Young-diagram inequalities for an SU(4) strip with four sites, two triangles and one square per cell

For each n ∈ ℤ, the sites aₙ, bₙ, cₙ and dₙ have four states (colours), P swaps two sites, and

H = Σₙ [P(aₙ, bₙ) + P(bₙ, cₙ) + P(aₙ, cₙ) + P(aₙ, dₙ) + P(cₙ, dₙ) + P(bₙ, aₙ₊₁) + P(cₙ, bₙ₊₁)].

Bound the ground-state energy per cell, e, in exact rationals.

Bounds and percentage ranges are rounded outwards (lower ends down, upper ends up), but values after ≈ are rounded to the nearest. The gap and percentages come from the printed bounds.

Averaged over n, let x = ⟨P(aₙ, bₙ) + P(bₙ, cₙ)⟩/2, y = ⟨P(aₙ, cₙ)⟩, z = ⟨P(aₙ, dₙ) + P(cₙ, dₙ)⟩/2 and u = ⟨P(bₙ, aₙ₊₁) + P(cₙ, bₙ₊₁)⟩/2, so that e = 2x + y + 2z + 2u. A block here is two groups of sites, with one coupling inside each and one between them. The sum P(A) of all swaps in a group equals Σ(column − row) over the boxes of its Young diagram, which has at most four rows and is written by row lengths. The swaps across are P(A; B) = P(A ∪ B) − P(A) − P(B), and α⊗β → γ gives the diagrams of A, B and A ∪ B. A block's lowest level, averaged over its images under the lattice's symmetries, is a linear inequality on the means, and a linear program combines these.

Single bonds give x ≥ −1, y ≥ −1, z ≥ −1 and u ≥ −1, so e ≥ −2 − 1 − 2 − 2 = −7. Such blocks of three or four gain nothing in x, y, z and u alone.

Blocks of up to five sites:
- P(a₁, b₁, d₁, b₂; c₁) is least for [211]⊗[1] → [2111], at −5 + 2 = −3, so x + y + z + u ≥ −3 (the last optimum had −4).
- P(c₁, a₂, c₂, a₃; b₂) is least for [211]⊗[1] → [2111], at −5 + 2 = −3, so x + u ≥ −3/2 (was −2).
- 2P(a₁, c₁; d₁) − P(a₁, c₁) is least for [11]⊗[1] → [111], at 2(−3 + 1) − (−1) = −3, tied with [2]⊗[1] → [21], so −y + 4z ≥ −3.
Then e = (6/5)(x + y + z + u) + (4/5)(x + u) + (1/5)(−y + 4z) ≥ −18/5 − 6/5 − 3/5 = −27/5 = −5.4. An optimal point is x = −1/2, y = −3/5, z = −9/10, u = −1. Such blocks of six gain nothing in x, y, z and u alone.

Bring in the uncoupled p = ⟨P(bₙ, dₙ)⟩ and q = ⟨P(bₙ, dₙ₊₁) + P(dₙ, bₙ₊₁)⟩/2, which must cancel in the end:
- 2P(b₁, d₁; c₁) − P(b₁, d₁) is least for [11]⊗[1] → [111], at 2(−3 + 1) − (−1) = −3, tied with [2]⊗[1] → [21], so 2x + 2z − p ≥ −3.
- P(c₁, a₂, c₂, d₂, a₃; b₂) is least for [221]⊗[1] → [2211], at −5 + 2 = −3, tied with [311]⊗[1] → [3111], so 2x + 2u + p ≥ −3.
- P(c₁, d₁, a₂, c₂, a₃; b₂) is least for [221]⊗[1] → [2211], at −5 + 2 = −3, tied with [311]⊗[1] → [3111], so 2x + 2u + q ≥ −3.
- 2P(d₁, b₂; c₁) − P(d₁, b₂) is least for [11]⊗[1] → [111], at 2(−3 + 1) − (−1) = −3, tied with [2]⊗[1] → [21], so 2z + 2u − q ≥ −3.
Then e = (14/13)(x + y + z + u) + (2/13)(2x + 2z − p) + (2/13)(2x + 2u + p) + (2/13)(2x + 2u + q) + (1/13)(−y + 4z) + (2/13)(2z + 2u − q) ≥ −42/13 − 6/13 − 6/13 − 6/13 − 3/13 − 6/13 = −69/13 ≈ −5.3077. An optimal point is x = −9/13, y = −9/13, z = −12/13, u = −9/13, p = −3/13, q = −3/13.

Bring in the uncoupled r = ⟨P(bₙ, bₙ₊₁)⟩, which must cancel in the end:
- 3P(b₁, c₁, d₁; a₁, b₂) + P(b₁, c₁, d₁) is least for [111]⊗[2] → [2111], at 3(−5 + 3 − 1) + (−3) = −12, tied with [21]⊗[11] → [2111], so 4x + 3y + 4z + 3u + p + 3q + 3r ≥ −12.
- 3P(b₁, d₁, b₂; c₁) − P(b₁, d₁, b₂) is least for [111]⊗[1] → [1111], at 3(−6 + 3) − (−3) = −6, tied with [21]⊗[1] → [211] and [3]⊗[1] → [31], so 3x + 3z + 3u − p − q − r ≥ −6.
- P(c₁, d₁, a₂, d₂; b₁, b₂) is least for [211]⊗[2] → [2211], at −5 + 2 − 1 = −4, tied with [22]⊗[11] → [2211], [22]⊗[2] → [222] and [31]⊗[11] → [3111], so x + u + p + q ≥ −2.
Then e = (94/113)(x + y + z + u) + (8/113)(4x + 3y + 4z + 3u + p + 3q + 3r) + (24/113)(3x + 3z + 3u − p − q − r) + (12/113)(2x + 2u + p) + (4/113)(x + u + p + q) + (5/113)(−y + 4z) + (4/113)(2z + 2u − q) ≥ −282/113 − 96/113 − 144/113 − 36/113 − 8/113 − 15/113 − 12/113 = −593/113 ≈ −5.2478. An optimal point is x = −67/113, y = −85/113, z = −106/113, u = −81/113, p = −43/113, q = −35/113, r = −6/113.

All two-group blocks of up to six among seven consecutive sites (ordered a₁, b₁, c₁, d₁, a₂, …), with 17 unknowns, give e ≥ −83/16 = −5.1875 from 8 inequalities, a separate certificate that is not printed. The uncoupled p, q and r were picked with hindsight, by trying subsets of the means in this program's certificate.

From above, take products of antisymmetrized blocks. A swap is −1 inside one, and between blocks its mean is the chance of equal colours. Periods of 1, 2 and 3 cells were searched.
- Single sites, repeated every cell: give colour 1 to a₁, colour 2 to b₁, d₁ and colour 3 to c₁. Then x = 0, y = 0, z = 0 and u = 0, so e ≤ 0.
- Pairs, repeated every three cells: antisymmetrize a₁b₁ in colours {1, 2}, c₁d₁ in colours {3, 4}, a₂d₂ in colours {3, 4}, b₂c₂ in colours {1, 2}, a₃b₃ in colours {3, 4} and c₃d₃ in colours {1, 2}. Then x = (−3×1 + 3×0)/6 = −1/2, y = 0, z = (−3×1 + 3×0)/6 = −1/2 and u = (5×0 + 1/2)/6 = 1/12, so e ≤ −11/6 ≈ −1.8333.
- Up to four sites, repeated every cell: antisymmetrize a₁b₁c₁d₁ in a singlet. Then x = −1, y = −1, z = −1 and u = 1/4, so e ≤ −9/2 = −4.5.

Numerically, weighted clusters of 8 sites certify e ≥ −5.00001 (0.3 s for the best cluster tried), and a matrix-product state of bond dimension 32 certifies e ≤ −4.811 (10 s). The gap between the rational bounds −83/16 (from all two-group blocks) and −9/2 is 0.688, about 10% of the best upper bound's depth below the infinite-temperature energy of 1.75. By the numerical bounds, the rational lower bound's own error is 27 to 55% of that gap.

The matrix-product state has x = −0.882, y = −0.951, z = −0.980, u = −0.068, p = −0.926, q = 0.198 and r = 0.483 (uncertified). Its excess over −593/113, which includes its own error, is the sum of each inequality's slack times its multiplier:

inequality | slack | multiplier | product
x + y + z + u ≥ −3 | 0.119 | 94/113 | 0.099
4x + 3y + 4z + 3u + p + 3q + 3r ≥ −12 | 2.612 | 8/113 | 0.185
3x + 3z + 3u − p − q − r ≥ −6 | 0.455 | 24/113 | 0.097
2x + 2u + p ≥ −3 | 0.174 | 12/113 | 0.018
x + u + p + q ≥ −2 | 0.322 | 4/113 | 0.011
−y + 4z ≥ −3 | 0.031 | 5/113 | 0.001
2z + 2u − q ≥ −3 | 0.706 | 4/113 | 0.025

These products, from the rounded means, add up to 0.436.

With coupling J on the u bonds, e = 2x + y + 2z + 2Ju. Keep to coupled pairs. Other blocks then matter too:
- 2P(a₁, c₁; b₁) − P(a₁, c₁) is least for [11]⊗[1] → [111], at 2(−3 + 1) − (−1) = −3, tied with [2]⊗[1] → [21], so 4x − y ≥ −3.

J | optimal x, y, z, u | e ≥
0 to 2/3 | −1, −1, −1, 0 | −5
2/3 to 1 | −9/10, −3/5, −9/10, −3/5 | −21/5 − (6/5)J
1 to 4 | −1/2, −3/5, −9/10, −1 | −17/5 − 2J